Bounds on the magnetization of the Hubbard model on a branched chain with five sites per cell at n = 7/10

Spin-½ electrons move on an infinite one-dimensional lattice with sites A, B, C, D and E in each cell. Each cell's bonds, with the far end's cell offset in brackets, are of four types:
  α: A–B, A–D
  β: A–E
  γ: C–E
  δ: C–C(1)
Coordination numbers are 3 for A and C, 1 for B and D, and 2 for E.

  H = −Σ_bonds t T_ij + Σ_sites U d_i,

with T_ij = Σ_σ (c†_iσ c_jσ + h.c.), n_i = n_i↑ + n_i↓ and d_i = n_i↑ n_i↓. Here t = 1 and U = 4. There are n = 7/10 electrons per site, or 7/2 per cell. Let m be twice the total Sᶻ per site, and e(m) the lowest energy per site at that m. How large can m be in a ground state, with and without a field term −b m?

Bounds are rounded outwards (lower ones down, upper ones up), and the lines' intercepts down. Percentages come from the printed numbers, and the percentage of saturation is rounded up.

Lower bounds come from Anderson's argument. In a symmetry-averaged state equivalent terms have equal means, so one cell of H − μ Σ n_i − 2bSᶻ has the same mean as any cluster operator h with the same total coefficient for each type of term. That mean is at least the lowest level of h over all particle numbers, or the sum of these if several clusters share h. The equivalent sites are B ~ D. The coefficients are optimized on the sites A0 B0 C0 E0 (I) and C0 C1 E1 C2 (II), and then on C0 A1 B1 C1 D1 E1 C2, in 2 s a point. Sites are named by position, so B1 is site B of cell 1. Upper bounds are from matrix-product states of bond dimension up to 56. The gap between the two is given relative to the energy 0.772 that the lowest trial state gains over uncorrelated sites, filled at random so as to minimize just the on-site terms. These have energy 0.

At m = 1/10, with sites numbered from 1 as listed, the coefficients on four sites, at μ = 0.1 and b = 0.09, round to
  h on I = −2 T_12 − T_14 − 0.54 T_34 + 4 d_1 + 8 d_2 − 0.05 d_3 + 3.3 d_4 − 0.1 n_1 − 0.2 n_2 + 0.21 n_3 − 0.02 n_4 − 0.18 Sᶻ_1 − 0.36 Sᶻ_2 + 0.14 Sᶻ_3 − 0.18 Sᶻ_4.
  h on II = −0.46 T_23 − (T_12 + T_24)/2 + 1.22(d_1 + d_4)/2 + 2.83 d_2 + 0.7 d_3 − 0.2(n_1 + n_4)/2 − 0.11 n_2 − 0.08 n_3 − 0.02(Sᶻ_1 + Sᶻ_4)/2 − 0.3 Sᶻ_2.
With 0, 1, 2, … electrons the lowest levels are about 0.00, −2.51, −3.532, −3.535, −3.507, −2.52, 0.82, 6.19, 15.03 on I; 0.00, −1.03, −1.519, −1.522, −1.47, −1.02, −0.49, 0.83, 3.97 on II. The proved minima give e ≥ [−3.5346 − 1.5219 + 0.1 × 3.5 + 0.09 × 0.5]/5 ≥ −0.933. A separate certificate, not shown, has less rounded coefficients, and its own minima over all particle numbers give −0.932.

At m = 1/2, the coefficients on four sites, at μ = 0.19 and b = 0.78, round to
  h on I = −2 T_12 − T_14 − 0.44 T_34 + 4 d_1 + 8 d_2 − 0.06 d_3 + 2.82 d_4 − 0.19 n_1 − 0.38 n_2 + 0.06 n_3 − 0.24 n_4 − 1.56 Sᶻ_1 − 3.12 Sᶻ_2 − 0.33 Sᶻ_3 − 1.13 Sᶻ_4.
  h on II = −0.56 T_23 − (T_12 + T_24)/2 + 1.02(d_1 + d_4)/2 + 3.04 d_2 + 1.18 d_3 − 0.01(n_1 + n_4)/2 − 0.24 n_2 + 0.05 n_3 − 0.61(Sᶻ_1 + Sᶻ_4)/2 − 0.62 Sᶻ_2 − 0.43 Sᶻ_3.
The levels are about 0.00, −3.66, −4.829, −4.830, −4.797, −4.20, −1.19, 3.31, 13.26 on I; 0.00, −1.28, −1.56, −1.624, −1.618, −1.02, −0.06, 1.39, 4.84 on II. The proved minima give e ≥ [−4.8303 − 1.6238 + 0.19 × 3.5 + 0.78 × 2.5]/5 ≥ −0.768.

The table's other lower bounds, including all those on 7 sites, come from separate certificates that are not shown. Unless stated otherwise, what follows uses the better lower bound in each row. Full polarization is m = 7/10. Each certificate holds at every m, as a line of slope b below e(m).
m | lower bound, 4 sites | lower bound, 7 sites | upper bound | gap | the better bound's line
0 | −0.937 | −0.815 | −0.772 | 5.6% | −0.815
1/10 | −0.932 | −0.811 | −0.771 | 5.2% | −0.823 + 0.119m
3/10 | −0.882 | −0.756 | −0.721 | 4.5% | −0.854 + 0.326m
1/2 | −0.768 | −0.687 | −0.651 | 4.7% | −0.868 + 0.362m
7/10 | −0.591 | −0.553 | −0.528 | 3.2% | –
At full polarization any large enough b will do, so no line is listed.

Without a field, no line may lie above a trial energy at the ground state's m. Here the state with m = 0 reaches −0.772, so m ≤ (−0.772 + 0.854)/0.326 ≤ 0.26. That is 38% of saturation at most. By convexity and spin reversal e(0) is the minimum, so full polarization costs at least −0.553 + 0.772 = 0.219 and at most −0.528 + 0.815 = 0.287 per site. To beat the state with m = 1/2, saturation needs b ≥ (−0.553 + 0.651)/0.2 ≥ 0.490.

In a field, m minimizes e − bm. A line a + sm and a trial value Φ of e − bm then require a + (s − b)m ≤ Φ.
  At b = 0.08 the state with m = 1/10 reaches −0.779, so m ≤ (−0.779 + 0.854)/(0.326 − 0.08) ≤ 0.31.
  At b = 0.14 the state with m = 1/10 reaches −0.785, so m ≤ (−0.785 + 0.854)/(0.326 − 0.14) ≤ 0.38.
  At b = 0.22 the state with m = 1/10 reaches −0.793, so m ≤ (−0.793 + 0.868)/(0.362 − 0.22) ≤ 0.53.
  At b = 0.28 the table's lines give no useful limit on m.

Convexity also brackets the field that holds a given m between chords (lower limits under 0.01 are left out):
  m = 1/10: b ≤ (−0.651 + 0.811)/0.4 ≤ 0.40
  m = 3/10: b ≥ (−0.756 + 0.771)/0.2 ≥ 0.07 and b ≤ (−0.651 + 0.756)/0.2 ≤ 0.53
  m = 1/2: b ≥ (−0.687 + 0.771)/0.4 ≥ 0.21 and b ≤ (−0.528 + 0.687)/0.2 ≤ 0.80